A one-dimensional mixture of three Bose gases with contact repulsion

Spinless particles fill an infinite line, with ħ = 1, total density 1 and pair potentials λc δ(x − x′). We bound the ground-state energy per particle, E, at λ = 0.02, 0.2, 0.5 and 5.

Species | Density | Mass | c with A | c with B | c with C
A (boson) | 0.3 | 1 | 8 | 7 | 4
B (boson) | 0.3 | 1 | 7 | 8 | 4
C (boson) | 0.4 | 1 | 4 | 4 | 4

Bounds on E and e(γ) are rounded outwards (lower ones down, upper ones up). Gaps come from the printed numbers.

A Lieb–Liniger gas of density n, inverse mass μ and coupling g has the energy density μn³e(γ)/2, with γ = g/(μn). Here e rises from γ at weak coupling to π²/3, and is enclosed from its integral equation, at the unrounded γ. The lowest state of any symmetry is bosonic, so this is a lower bound for any set of species that share μ and g. Split H into such pieces, where the μ's of those that hold a species add to at most its 1/mass, and the g's of those that hold a pair to at most its λc. The pieces' energies add to a lower bound.

λ | Piece | n | μ | g | γ | e(γ) ≥ | Energy
0.02 | ABC | 1 | 0.66 | 0.08 | 0.121 | 0.10425 | 0.034403
0.02 | AB | 0.6 | 0.27 | 0.06 | 0.370 | 0.28352 | 0.008267
0.02 | A | 0.3 | 0.07 | 0.02 | 0.952 | 0.61560 | 0.000582
0.02 | B | 0.3 | 0.07 | 0.02 | 0.952 | 0.61560 | 0.000582
So E ≥ 0.04383.
0.2 | ABC | 1 | 0.74 | 0.8 | 1.08 | 0.6782 | 0.25093
0.2 | AB | 0.6 | 0.249 | 0.6 | 4.02 | 1.587 | 0.04268
0.2 | A | 0.3 | 0.011 | 0.2 | 60.6 | 3.083 | 0.00046
0.2 | B | 0.3 | 0.011 | 0.2 | 60.6 | 3.083 | 0.00046
So E ≥ 0.2945.
0.5 | ABC | 1 | 0.84 | 2 | 2.38 | 1.175 | 0.4935
0.5 | AB | 0.6 | 0.158 | 1.5 | 15.8 | 2.602 | 0.0444
0.5 | A | 0.3 | 0.002 | 0.5 | 833 | 3.274 | 0.0001
0.5 | B | 0.3 | 0.002 | 0.5 | 833 | 3.274 | 0.0001
So E ≥ 0.538.
5 | ABC | 1 | 1 | 20 | 20.0 | 2.724 | 1.3620
So E ≥ 1.362. Unused coupling: AA 20, AB 15, BB 20.

From above, a group of species shares one Lieb–Liniger wavefunction, with μ averaged over its particles and g over its pairs. Groups that overlap are independent, and add the mean field λc n n′ for each two of their species.

λ | Group | n | μ | g | γ | e(γ) ≤ | Energy
0.02 | ABC | 1 | 1 | 0.1052 | 0.105 | 0.09144 | 0.045720
So E ≤ 0.04572.
0.2 | ABC | 1 | 1 | 1.052 | 1.05 | 0.6644 | 0.33220
So E ≤ 0.3322.
0.5 | ABC | 1 | 1 | 2.63 | 2.63 | 1.251 | 0.6255
So E ≤ 0.626.
5 | ABC | 1 | 1 | 26.3 | 26.3 | 2.844 | 1.4220
So E ≤ 1.422.

Method | λ = 0.02 | λ = 0.2 | λ = 0.5 | λ = 5
E ≥, pieces of one species (0.04 s per λ) | 0.01569 | 0.0828 | 0.124 | 0.183
E ≥, pieces of up to two species (0.06 s) | 0.03340 | 0.2075 | 0.350 | 0.663
E ≥, pieces of up to three species (0.2 s) | 0.04383 | 0.2945 | 0.538 | 1.362
E ≤, all independent | 0.04750 | 0.4009 | 0.920 | 8.134
E ≤, one group | 0.04572 | 0.3322 | 0.626 | 1.422
E ≤, all apart | 0.05314 | 0.3696 | 0.673 | 1.439
E ≤, best grouping | 0.04572 | 0.3322 | 0.626 | 1.422
best gap/upper bound | 4.1% | 11% | 14% | 4.2%